Density-matrix conditions for a seven-site cluster with nine bonds in the Hubbard model

The seven sites have one orbital each, and the nine bonds are 1–2–3–4, 6–7, 1–3, 1–6, 2–4, 2–5 and 3–5. The Hamiltonian is H = −t Σ hᵢⱼ + U Σ nᵢ↑nᵢ↓, where hᵢⱼ = Σσ (c†ᵢσ cⱼσ + h.c.) hops along a bond. Here t = −1 and U = 3, so energies are in units of |t|.

We bound E₀, the lowest energy of this finite lattice model with four electrons and any spin, by minimizing ⟨H⟩ under conditions that every two-electron density matrix obeys. The dual solutions are verified in interval arithmetic.

Bounds are rounded outwards (lower ones down, upper ones up). Gaps, gains and their percentages come from the printed numbers, and those marked ≤ are rounded up.

The one-electron levels are −2.148, −1.188, −1, 0 (twice), 1.283 and 3.054, so four free electrons close a shell below a gap of 0.188. The best determinant found, with Sᶻ = 1, gives E₀ ≤ −5.2874 and a Lanczos vector of spin 1 over 441 determinants gives E₀ ≤ −5.5626, a correlation energy of 0.2752.

Averaged over spin rotations and the four permutations of the sites that preserve H, the one- and two-electron density matrices have 287 distinct entries, which fix ⟨H⟩ and are tied by ⟨Σnᵢ⟩ = 4 and ⟨c†c(Σnᵢ − 4)⟩ = 0. Condition D asks for ⟨A†A⟩ ≥ 0 for every combination A of products cc, which gives blocks of 28 singlet and 21 triplet pairs. Alone, it lets all 6 electron pairs take the ground state of two electrons with the one-body terms divided by 3. That energy is at least −1.2708 for a singlet and −1.1123 for a triplet, so E₀ ≥ 6×(−1.2708) = −7.6248. This puts 3.58 electrons in one orbital.

Q does the same for c†c†, and G for c†c less a constant, with 49 charge and 49 spin operators. T1 and T2 ask for ⟨A†A + AA†⟩ ≥ 0 with A made of ccc or of c†cc, in which three-electron terms cancel; T2 has 343 spin-½ and 147 spin-3/2 operators. Symmetry splits the blocks further.

conditions | largest block | seconds | E₀ ≥ | gap/correlation energy
DQ | 17 | 0.06 | −5.953 | 142%
DG | 27 | 0.1 | −5.696 | 48%
DQG | 27 | 0.1 | −5.6614 | 36%
DQG + T1 | 50 | 0.2 | −5.6324 | 25%
DQG + T2 terms within a bond | 32 | 0.1 | −5.6614 | 36%
DQG + T2 terms on any two sites | 71 | 0.2 | −5.6580 | 35%
DQG + T1 + T2 | 155 | 1.7 | −5.5783 | 5.7%

The optima found violate the missing conditions by these lowest eigenvalues, for A with a unit vector of coefficients over distinct products of spin orbitals.

optimum | Q (singlet, triplet) | G (charge, spin) | T1 (spin ½, 3/2) | T2 (spin ½, 3/2)
D | −0.88, −0.88 | −0.54, −3.6 | −0.96, −0.96 | −3.6, −3.6
DQ | imposed | −0.054, −0.13 | −0.043, −0.029 | −0.15, −0.17
DG | −0.063, ≥ 0 | imposed | −0.071, ≥ 0 | −0.10, −0.021
DQG | imposed | imposed | −0.015, ≥ 0 | −0.034, −0.020
DQG + T1 | imposed | imposed | imposed | −0.020, −0.011

A most violated T2 operator at the DQG optimum has 3%, 52% and 45% of its weight on one, two and three sites. Of the 0.0831 that T1 and T2 gain together, T1 alone brings 35% and T2 within bonds 0%. Taking one block out of DQG lowers its unrounded bound by 0.630 for D's singlets, 0.156 for G's spin block, 0.034 for Q's singlets, 0.025 for D's triplets and 0.010 for G's charge block, and by under 0.001 for Q's triplets. Some of the uncertified optimal moments compare with the symmetry-averaged trial state's as follows.

moment | DQ | DQG | all five | trial state
⟨n₁⟩ | 0.593 | 0.572 | 0.560 | 0.551
⟨n₂⟩ | 0.605 | 0.759 | 0.782 | 0.808
⟨n₄⟩ | 0.480 | 0.432 | 0.424 | 0.418
⟨n₆⟩ | 0.701 | 0.600 | 0.591 | 0.575
⟨n₇⟩ | 0.535 | 0.448 | 0.438 | 0.423
⟨n₁↑n₁↓⟩ | 0.018 | 0.028 | 0.034 | 0.035
⟨n₂↑n₂↓⟩ | 0.011 | 0.039 | 0.051 | 0.056
⟨n₄↑n₄↓⟩ | 0.004 | 0.011 | 0.013 | 0.014
⟨n₆↑n₆↓⟩ | 0.023 | 0.025 | 0.026 | 0.023
⟨n₇↑n₇↓⟩ | 0.006 | 0.004 | 0.005 | 0.004
⟨h₁₂⟩ | −0.657 | −0.668 | −0.670 | −0.674
⟨h₁₆⟩ | −0.946 | −0.834 | −0.818 | −0.790
⟨h₂₃⟩ | 0.243 | −0.219 | −0.309 | −0.384
⟨h₂₄⟩ | −0.767 | −0.695 | −0.685 | −0.678
⟨h₆₇⟩ | −1.099 | −0.962 | −0.951 | −0.933
⟨S₁·S₂⟩ | −0.071 | −0.076 | −0.069 | −0.066
⟨S₁·S₆⟩ | −0.169 | −0.101 | −0.092 | −0.085
⟨S₂·S₃⟩ | −0.060 | 0.074 | 0.089 | 0.108
⟨S₂·S₄⟩ | −0.088 | −0.061 | −0.052 | −0.048
natural occupation 1 | 1.942 | 1.912 | 1.914 | 1.918
natural occupation 2 | 1.396 | 1.082 | 1.039 | 1.000
natural occupation 3 | 0.483 | 0.868 | 0.936 | 0.990
natural occupation 4 | 0.057 | 0.054 | 0.041 | 0.034

As the electron number N varies, the first three rungs give these lower bounds.

N | best determinant | trial spin | E₀ ≤ | DQ | DG | DQG | last gap/correlation energy
2 | −3.78754 | 0 | −3.98716 | −3.98717 | −3.98717 | −3.98717 | ≤0.01%
3 | −4.750 | 1/2 | −5.004 | −5.147 | −5.033 | −5.024 | 7.9%
4 | −5.2874 | 1 | −5.5626 | −5.953 | −5.696 | −5.6614 | 36%
5 | −5.356 | 1/2 | −5.947 | −6.580 | −6.093 | −6.063 | 20%
6 | −4.933 | 0 | −5.446 | −6.384 | −5.816 | −5.752 | 60%